Seven quantum particles joined as a network of 9 bonds: bounds from springs

Seven distinguishable particles of mass 1 move in the one-dimensional continuum at zero total momentum. They are bonded along 12, 17, 23, 24, 25, 34, 45, 56, 67, and H = Σpᵢ²/2mᵢ + Σ_bonds v(r), with ħ = 1. Bound the ground-state energy E for v = ln r and v = r.

Bounds are rounded outwards (lower ones down, upper ones up), and the constants in their formulas in the safe direction. Percentages come from the printed numbers.

If the kinetic energy is at least Σap², with each p conjugate to its bond, then E is at least the sum of the lowest levels e(a) of ap² + v. The naive split divides each particle's 1/2m equally among its bonds. Any springs kr²/2 on the bonds give a split that wastes nothing: if their ground state has ⟨r²⟩ = (1/2)D on a bond, then a = kD²/2 and p = Σₗ⟨rₗ·r⟩pₗ/⟨r²⟩ (optimized Hall–Post). In the tables D, a and e are rounded down in turn, and sums count each bond of a row. For k = 1 the normal modes' z = ω² solve (z² − 6z + 7)(z⁴ − 12z³ + 49z² − 78z + 37) = 0, and are 0.811, 1.59, 2.54, 3.46, 4.41, 5.19, so Σω = ΣD ≈ 9.99.
bonds | naive a | D | a
12 | 1/4 + 1/8 = 3/8 | 1.16077 | 0.67369
17 | 1/4 + 1/4 = 1/2 | 1.22088 | 0.74527
23 | 1/8 + 1/4 = 3/8 | 1.07513 | 0.57795
24 | 1/8 + 1/6 = 7/24 | 0.96892 | 0.46940
25 | 1/8 + 1/6 = 7/24 | 1.00488 | 0.50489
34 | 1/4 + 1/6 = 5/12 | 1.10076 | 0.60583
45 | 1/6 + 1/6 = 1/3 | 1.05413 | 0.55559
56 | 1/6 + 1/4 = 5/12 | 1.18466 | 0.70170
67 | 1/4 + 1/4 = 1/2 | 1.22262 | 0.74739

For v = ln r, scaling gives e(a) ≥ −0.529838 + (ln a)/2. The best springs obey k ∝ 1/D, solved by iteration (0.06 s) and rounded.
bond | naive e | e at k = 1 | tuned k | D | a | e
12 | −1.0203 | −0.7274 | 0.75 | 1.33333 | 0.66666 | −0.7326
17 | −0.8765 | −0.6769 | 0.68 | 1.46627 | 0.73098 | −0.6866
23 | −1.0203 | −0.8040 | 0.87 | 1.14772 | 0.57300 | −0.8083
24 | −1.1460 | −0.9080 | 1 | 1.00192 | 0.50192 | −0.8745
25 | −1.1460 | −0.8716 | 0.95 | 1.05554 | 0.52922 | −0.8481
34 | −0.9676 | −0.7805 | 0.85 | 1.17775 | 0.58951 | −0.7941
45 | −1.0792 | −0.8238 | 0.9 | 1.10817 | 0.55261 | −0.8264
56 | −0.9676 | −0.7070 | 0.73 | 1.37515 | 0.69022 | −0.7153
67 | −0.8765 | −0.6755 | 0.68 | 1.46967 | 0.73437 | −0.6843
Summing over bonds gives E ≥ −9.1000 (naive), −6.9747 (k = 1) and −6.9702 (tuned k). Parabolas α + 4 kr²/2 that touch v lie above it, so envelope theory gives Σα + (1/2)Σω ≤ −9.8222 + 4.5010 × √4, and E ≤ −0.8202. A Gaussian with variances sD has ⟨H⟩ ≤ 1.1253/s + 4.5 ln s − 4.7995, so E ≤ −6.5366 at s = 0.25. Write it as exp(−ρ²/4s). Any function of this hyperradius ρ sees at most −0.75020∇² + 9 ln ρ − 12.071 in 6 dimensions, the operator that reproduces those terms, so E ≤ −6.6525.
Thus −6.9702 ≤ E ≤ −6.6525. Relative to ⟨T⟩ = 4.5, the three splits fall short by 54%, 7.2% and 7.1%, and the envelope misses by 130%. Tuning the springs closes 1% of the gap left at k = 1.

For v = r, scaling gives e(a) ≥ 1.01879 a^(1/3). The best springs obey k ∝ 1/√D, solved by iteration (0.06 s) and rounded.
bond | naive e | e at k = 1 | tuned k | D | a | e
12 | 0.7346 | 0.89310 | 0.9 | 1.22124 | 0.67114 | 0.89198
17 | 0.8086 | 0.92368 | 0.87 | 1.30457 | 0.74032 | 0.92163
23 | 0.7346 | 0.84862 | 0.94 | 1.10636 | 0.57529 | 0.84731
24 | 0.6756 | 0.79176 | 1 | 0.98279 | 0.48293 | 0.79930
25 | 0.6756 | 0.81124 | 0.98 | 1.02456 | 0.51436 | 0.81628
34 | 0.7609 | 0.86205 | 0.93 | 1.13427 | 0.59825 | 0.85844
45 | 0.7063 | 0.83753 | 0.96 | 1.07519 | 0.55489 | 0.83718
56 | 0.7609 | 0.90531 | 0.89 | 1.25165 | 0.69714 | 0.90335
67 | 0.8086 | 0.92455 | 0.87 | 1.30689 | 0.74296 | 0.92272
Summing over bonds gives E ≥ 6.6657 (naive), 7.79784 (k = 1) and 7.79819 (tuned k). Parabolas α + 1.6 kr²/2 that touch v lie above it, so envelope theory gives Σα + (1/2)Σω ≤ 3.0422 + 4.7995 × √1.6, and E ≤ 9.1132. A Gaussian with variances sD has ⟨H⟩ ≤ 1.1999/s + 7.7129 √s, so E ≤ 7.8397 at s = 0.459. Functions of its hyperradius see at most −0.79994∇² + 3.2822 ρ in 6 dimensions, so E ≤ 7.8267.
Thus 7.79819 ≤ E ≤ 7.8267. Relative to the best upper bound, the three splits fall short by 15%, 0.37% and 0.36%, and the envelope misses by 16%. Tuning the springs closes 1% of the gap left at k = 1.